A particle in a wavy disc with the harmonics 2 and 3

A hard wall follows (ρ cos t, ρ sin t), with ρ = 1 + 0.15 cos 2t + 0.05 cos 3t. Bound the lowest eigenvalue λ of the continuum −∇² inside.

Bounds, including those on the sums u and v, are rounded outwards (lower ones down, upper ones up). Percentages come from the printed bounds.

The area is 1.0125π, so Faber–Krahn gives λ ≥ 5.711. In polar coordinates, these two sums solve −∇²ψ = k²ψ exactly, for k = 2.4 and 2.51:

u = J₀(2.4r) + 0.01 J₁(2.4r) cos θ + 0.44 J₂(2.4r) cos 2θ + 0.34 J₃(2.4r) cos 3θ
v = J₀(2.51r) − 0.1 J₁(2.51r) cos θ + 0.41 J₂(2.51r) cos 2θ + 0.29 J₃(2.51r) cos 3θ

Along the part of the wall that symmetry doesn't repeat, with each term rounded to four decimals and left out if that gives zero:

t | r | u on the wall | v on the wall
0° | 1.200 | −0.2167 + 0.0038 + 0.2122 + 0.0977 = 0.0970 | −0.2641 − 0.0335 + 0.1994 + 0.0902 = −0.0080
15° | 1.165 | −0.1837 + 0.0040 + 0.1819 + 0.0654 = 0.0676 | −0.2335 − 0.0354 + 0.1719 + 0.0606 = −0.0364
30° | 1.075 | −0.0873 + 0.0041 + 0.1004 = 0.0172 | −0.1417 − 0.0383 + 0.0962 = −0.0838
45° | 0.965 | 0.0474 + 0.0038 − 0.0439 = 0.0073 | −0.0085 − 0.0365 − 0.0414 = −0.0864
60° | 0.875 | 0.1666 + 0.0028 − 0.0824 − 0.0494 = 0.0376 | 0.1124 − 0.0278 − 0.0808 − 0.0469 = −0.0431
75° | 0.835 | 0.2219 + 0.0015 − 0.1347 − 0.0311 = 0.0576 | 0.1693 − 0.0147 − 0.1327 − 0.0296 = −0.0077
90° | 0.850 | 0.2009 − 0.1591 = 0.0418 | 0.1476 − 0.1565 = −0.0089
105° | 0.905 | 0.1254 − 0.0014 − 0.1485 + 0.0379 = 0.0134 | 0.0704 + 0.0141 − 0.1452 + 0.0359 = −0.0248
120° | 0.975 | 0.0341 − 0.0027 − 0.0926 + 0.0636 = 0.0024 | −0.0218 + 0.0255 − 0.0899 + 0.0600 = −0.0262
135° | 1.035 | −0.0408 − 0.0035 + 0.0514 = 0.0071 | −0.0962 + 0.0333 + 0.0482 = −0.0147
150° | 1.075 | −0.0873 − 0.0041 + 0.1004 = 0.0090 | −0.1417 + 0.0383 + 0.0962 = −0.0072
165° | 1.095 | −0.1094 − 0.0045 + 0.1761 − 0.0578 = 0.0044 | −0.1630 + 0.0412 + 0.1682 − 0.0539 = −0.0075
180° | 1.100 | −0.1154 − 0.0046 + 0.2039 − 0.0826 = 0.0013 | −0.1688 + 0.0422 + 0.1947 − 0.0770 = −0.0089

A fine grid with a bound on the second derivative proves u ≥ 0.0013 and v ≤ −0.0040 on the whole wall. As v(0) = 1, a nodal domain of v lies inside, so λ ≤ 2.51² = 6.3001. If u were negative somewhere inside, that nodal domain would have the level 2.4², and so by Faber–Krahn an area of at least 1.004π. For r ≤ 0.15, |Jₘ(x)| ≤ (x/2)ᵐ/m! gives u ≥ J₀(0.36) − 0.010 > 0. The remaining area 0.99π is too small. So u is positive, and by Barta λ ≥ 2.4² = 5.76. Linear programs for the coefficients, which must leave a margin for the gaps in the grid, give:

highest order | lower | upper | gap/upper | time
0 | 4.01 | 8.33 | 52% | 0.2 s
1 | 4.36 | 8.01 | 46% | 0.3 s
2 | 5.44 | 6.67 | 18% | 0.4 s
4 | 5.82 | 6.19 | 6.0% | 0.5 s
7 | 5.973 | 6.038 | 1.1% | 0.7 s
11 | 5.996 | 6.015 | 0.32% | 1.0 s
17 | 6.0039 | 6.0068 | 0.048% | 1.5 s

The best lower bound, 6.0039, beats Faber–Krahn by 5.1%.